The monomer–dimer gas on the edge-decorated honeycomb lattice with two types of bond

The infinite edge-decorated honeycomb lattice has sites A to E in each cell (r₁,r₂). With a bare letter meaning cell 0, the bonds of type 1 are the translates of A–B, A–C, B–D(−1,0) and C–D; those of type 2 are the translates of A–E(0,−1) and D–E. Dimers cover bonds, no two sharing a site, with activity 2z on type 1 and z on type 2, where z = 2. Bound the pressure p = lim (ln Z)/N per site.

Bounds are rounded outwards (lower ones down, upper ones up), and the gaps between them come from the printed numbers.

By Heilmann–Lieb the matching polynomial's roots are real, with squares x ≤ 4×4 = 16, as a path continues along bonds of total weight at most 4. So p is the mean of g(x) = ½ ln(1 + 2x), whose derivatives alternate in sign. By Godsil, ⟨xᵏ⟩ counts closed walks of length 2k on the tree of self-avoiding paths, each outward step weighted by its activity over z.

From A or D, the paths of 1, 2, … steps weigh 5, 9, 28, 48, 152, and the closed walks of 2, 4, … steps 5, 5² + 2×2×2 + 1 = 34, 5³ + 2×5×9 + 2×2×2² + 1² + 28 = 260, then 2104 and 17600.
From B or C, the paths of 1, 2, … steps weigh 4, 12, 20, 64, 112, and the closed walks of 2, 4, … steps 4, 4² + 2×2×3 = 28, 4³ + 2×4×12 + 2×2×3² + 20 = 216, then 1752 and 14656.
From E, the paths of 1, 2, … steps weigh 2, 8, 16, 48, 80, and the closed walks of 2, 4, … steps 2, 2² + 2×4 = 12, 2³ + 2×2×8 + 2×4² + 16 = 88, then 704 and 5888.
With one ring of 12 bonds per cell, of total weight 256, the mean first departs from that on the tree of all non-reversing paths at k = 12: 297283606528/5 − 24×256/5 = 297283600384/5.

For k = 0, 1, …, the moments mₖ = ⟨xᵏ⟩ begin 1, 4, 136/5, 208, 8416/5, 14080, 601984/5, 1045888. The means of (16 − x)xᵏ begin 12, 184/5, 1136/5, 8224/5, 64256/5, 524416/5.

A Gauss, Radau or Lobatto rule replaces the spectrum by a few weighted nodes with the same moments up to order K, fixing none, one or both ends of x's range as nodes. The others are the roots of a polynomial that is orthogonal under the weight which vanishes at those ends. The rule integrates a Hermite interpolant of g, whose remainder has one sign, so rules with a node at 0 give lower bounds and the others upper bounds.
K = 1: Lobatto gives (3/4) g(0) + (1/4) g(16), so p ≥ 0.437.
   Gauss gives g(4), so p ≤ 1.099.
K = 2: Radau gives (7/17) g(0) + (10/17) g(34/5), so p ≥ 0.788.
   Radau gives (90/97) g(46/15) + (7/97) g(16) ≈ 0.9115 + 0.1262, so p ≤ 1.038.
K = 3: Lobatto gives (134/355) g(0) + 0.6066 g(142/23) + (9/565) g(16) ≈ 0 + 0.7860 + 0.0278, so p ≥ 0.813.
   Gauss, from the roots of 35x² − 310x + 288, gives 0.5635 g(1.055) + 0.4365 g(7.803) ≈ 0.320 + 0.613, so p ≤ 0.933.
K = 4: Radau, from the roots of 3x² − 35x + 82, gives (59/205) g(0) + 0.38595 g((35 − √241)/6) + 0.32625 g((35 + √241)/6) ≈ 0 + 0.3886 + 0.4700, so p ≥ 0.858.
   Radau, from the roots of 134x² − 1111x + 870, gives 0.5276 g(0.8755) + 0.4683 g(7.416) + 0.004069 g(16) ≈ 0.267 + 0.647 + 0.007, so p ≤ 0.921.
K = 5: Lobatto, from the roots of 29x² − 323x + 698, gives (481/1745) g(0) + 0.3698 g(2.934) + 0.3537 g(8.204) + (6/7385) g(16) ≈ 0 + 0.356 + 0.505 + 0.001, so p ≥ 0.862.
   Gauss, from the roots of 59x³ − 805x² + 2646x − 960, gives 0.4007 g(0.4132) + 0.3308 g(4.522) + 0.2685 g(8.709) ≈ 0.121 + 0.382 + 0.391, so p ≤ 0.894.
K = 6: Radau, from the roots of 10x³ − 167x² + 805x − 998, gives (601/2495) g(0) + 0.27865 g(1.9100) + 0.2676 g(5.835) + 0.2129 g(8.955) ≈ 0 + 0.2191 + 0.3397 + 0.3129, so p ≥ 0.871.
   Radau, from the roots of 2405x³ − 31449x² + 96541x − 30270, gives 0.3816 g(0.3531) + 0.3253 g(4.166) + 0.2929 g(8.558) + 0.0002176 g(16) ≈ 0.102 + 0.363 + 0.424 + 0.0004, so p ≤ 0.890.

Gaps are relative to the last row's midpoint, p ≈ 0.876, and some odd K are skipped.
K | p ≥ | p ≤ | gap/p
6 | 0.871 | 0.890 | 2.2%
7 | 0.8727 | 0.8812 | 0.97%
8 | 0.8747 | 0.8801 | 0.62%
10 | 0.8755 | 0.8771 | 0.18%
12 | 0.87573 | 0.87620 | 0.054%
14 | 0.87579 | 0.87593 | 0.016%
15 | 0.875795 | 0.875856 | 0.0070%
These rules and 15 exact moments took 0.1 s. The Mayer series begins 4 − 136/5 + 832/3 − 16832/5 ≈ −3112, with growing terms. Over a range of z, K = 8 gives:
z | p ≥ | p ≤
1/2 | 0.45730 | 0.45742
1 | 0.6515 | 0.6526
2 | 0.8747 | 0.8801
4 | 1.117 | 1.136
8 | 1.373 | 1.418
20 | 1.721 | 1.823

The covered share of the sites is ρ = ⟨zx/(1 + zx)⟩. Its derivatives in x alternate too, and the rules without the top node are Padé approximants. These are the first few.
ρ ≤ 4z/(1 + 4z) ≤ 0.8889
ρ ≥ 20z/(5 + 34z) ≥ 0.5479
ρ ≤ (140z + 288z²)/(35 + 310z + 288z²) ≤ 0.7925
ρ ≥ (60z + 292z²)/(15 + 175z + 410z²) ≥ 0.6423
ρ ≤ (1180z + 8076z² + 4800z³)/(295 + 4025z + 13230z² + 4800z³) ≤ 0.7331
K = 15 gives 0.68091 ≤ ρ ≤ 0.68134. The Bethe approximation, which ignores rings, gives p ≈ 0.875811, and that is not excluded by the bounds.